Barta bounds for the 1sσ level of PN²¹⁺ at R = 0.15

An electron in ℝ³ has H = −½Δ − 15/r_A − 7/r_B in atomic units, with A and B fixed 0.15 apart. With ξ = (r_A+r_B)/0.15 and η = (r_B−r_A)/0.15, 1sσ is f(ξ)g(η), where f has no node and g has no node. We enclose its energy E without any integral.

Bounds are rounded outwards (lower ones down, upper ones up). Gaps come from the printed bounds.

The atomic ψ = exp(−15r_A) has Hψ/ψ = −225/2 − 7/r_B, which has no floor. With both cusps, exp(−15r_A − 7r_B) has Hψ/ψ = −137 − 105cos θ, where AB subtends θ at the electron, so −242 ≤ E ≤ −32.

For E = −(800/9)p², 2r_Ar_B(H−E) acts on fg as the sum of
X = −(ξ²−1)∂² − 2ξ∂ + p²(ξ²−1) − 3.3ξ and Y = −(1−η²)∂² + 2η∂ + p²(1−η²) − 1.2η.
X's lowest eigenvalue α and Y's lowest β grow with p and cancel at 1sσ, so α + β ≥ 0 at some p proves E ≥ −(800/9)p². By Barta's inequality they lie within the ranges of Xf/f and Yg/g for positive trial functions.

From below, take p = 1.349, t = (ξ−1)/(ξ+1) in [0,1), and f = (ξ+1)^(0.224) e^(−1.349ξ)h(t). Then Xf/f has the term (2.698×1.224 − 3.3)ξ ≥ 0.002352, and the rest is −0.8284 − 0.0502t − [t(1−t)²h″ + (1 − 6.948t + 0.552t²)h′]/h. Put h = exp(∫v dt) with v = 0.008. That makes the rest
−0.8364 + 0.0053t − 0.0043t² − (6×10⁻⁵)t³,
whose turning and end values are −0.8364 at t = 0, −0.8347 at 0.61 and −0.8354 at 1. Adding the ξ term's 0.002352, α ≥ −0.834.
Put g = exp(∫v dη) with v = 0.738 + 0.42η − 0.138η². Then Yg/g = 1.8198 − 1.2η − 1.8198η² − (1−η²)(0.9646 + 0.3439η − 0.0273η² − 0.1159η³ + 0.0190η⁴) + 2η(0.738 + 0.42η − 0.138η²)
= 0.8552 − 0.0679η + 0.0121η² + 0.1838η³ − 0.0463η⁴ − 0.1159η⁵ + 0.0190η⁶,
whose turning and end values are 0.8400 at η = −1, 0.8390 at −0.96, 0.8726 at −0.38, 0.8394 at 0.38, 0.8508 at 0.82 and 0.8400 at 1. So β ≥ 0.838, α + β ≥ 0.004, and E ≥ −(800/9)(1.349)² ≥ −161.77. Here and below, coefficients are shown rounded, but each step and value uses the exact ones.

From above, take p = 1.34, and f = (ξ+1)^(0.23) e^(−1.34ξ)h(t). Then Xf/f has the term (2.68×1.23 − 3.3)ξ ≤ −0.0036, and the rest is −0.8464 − 0.0529t − [t(1−t)²h″ + (1 − 6.9t + 0.54t²)h′]/h. Put h = exp(∫v dt) with v = 0.01. That makes the rest
−0.8564 + 0.016t − 0.0052t² − 0.0001t³,
which runs from −0.8564 at t = 0 to −0.8457 at 1. Adding the ξ term's −0.0036, α ≤ −0.849.
Put g = exp(∫v dη) with v = 0.75 + 0.4η − 0.14η². Then Yg/g = 1.7956 − 1.2η − 1.7956η² − (1−η²)(0.9625 + 0.32η − 0.05η² − 0.112η³ + 0.0196η⁴) + 2η(0.75 + 0.4η − 0.14η²)
= 0.8331 − 0.02η + 0.0169η² + 0.152η³ − 0.0696η⁴ − 0.112η⁵ + 0.0196η⁶,
whose turning and end values are 0.7800 at η = −1, 0.8366 at −0.24, 0.8308 at 0.19, 0.8466 at 0.74 and 0.8200 at 1. So β ≤ 0.847, α + β ≤ −0.002, and E ≤ −(800/9)(1.34)² ≤ −159.6.

At p = 1.349, α's floor −0.834 becomes −0.877 without the coefficient 0.008. At p = 1.349, β's floor 0.838 becomes −0.64 without the coefficient 0.738, 0.00 without the coefficient 0.42 and 0.56 without the coefficient −0.138. Without (ξ+1)^(0.224), Xf/f would fall like −0.602ξ and give no bound.

Tuning p and the polynomials in the two exponents, of the listed degrees in t and η, gives these bounds on E. It starts from a fit to the finite-difference results below. The slack is how far the floors lie under α and β at the true p.
degrees | lower | upper | gap/(−E) | slack under α, β | time
0, 0 | −416 | −110 | 190% | 0.04, 2 | 4 ms
0, 1 | −243 | −152 | 57% | 0.04, 0.8 | 30 ms
1, 2 | −167.2 | −157.8 | 5.8% | 0.0005, 0.1 | 90 ms
1, 3 | −161.41 | −160.45 | 0.60% | 0.0005, 0.009 | 70 ms
2, 4 | −161.02 | −160.72 | 0.19% | 9×10⁻⁶, 0.002 | 90 ms
3, 6 | −160.8910 | −160.8828 | 0.0051% | <10⁻⁶, 8×10⁻⁵ | 80 ms
4, 8 | −160.8873 | −160.8859 | 0.00087% | <10⁻⁶, 1×10⁻⁵ | 90 ms

Finite differences, uncertified, give E ≈ −160.887 and α = −β ≈ −0.8433. At degree 3, the best Yg/g touches its floor at −0.95 (weight 0.07), 0.39 (weight 0.63) and 1.00 (weight 0.30), the weights being the Lagrange multipliers of the search for the highest floor. As a distribution these have ⟨η⟩ = 0.48 and ⟨η²⟩ = 0.46, against the true 0.46 and 0.45.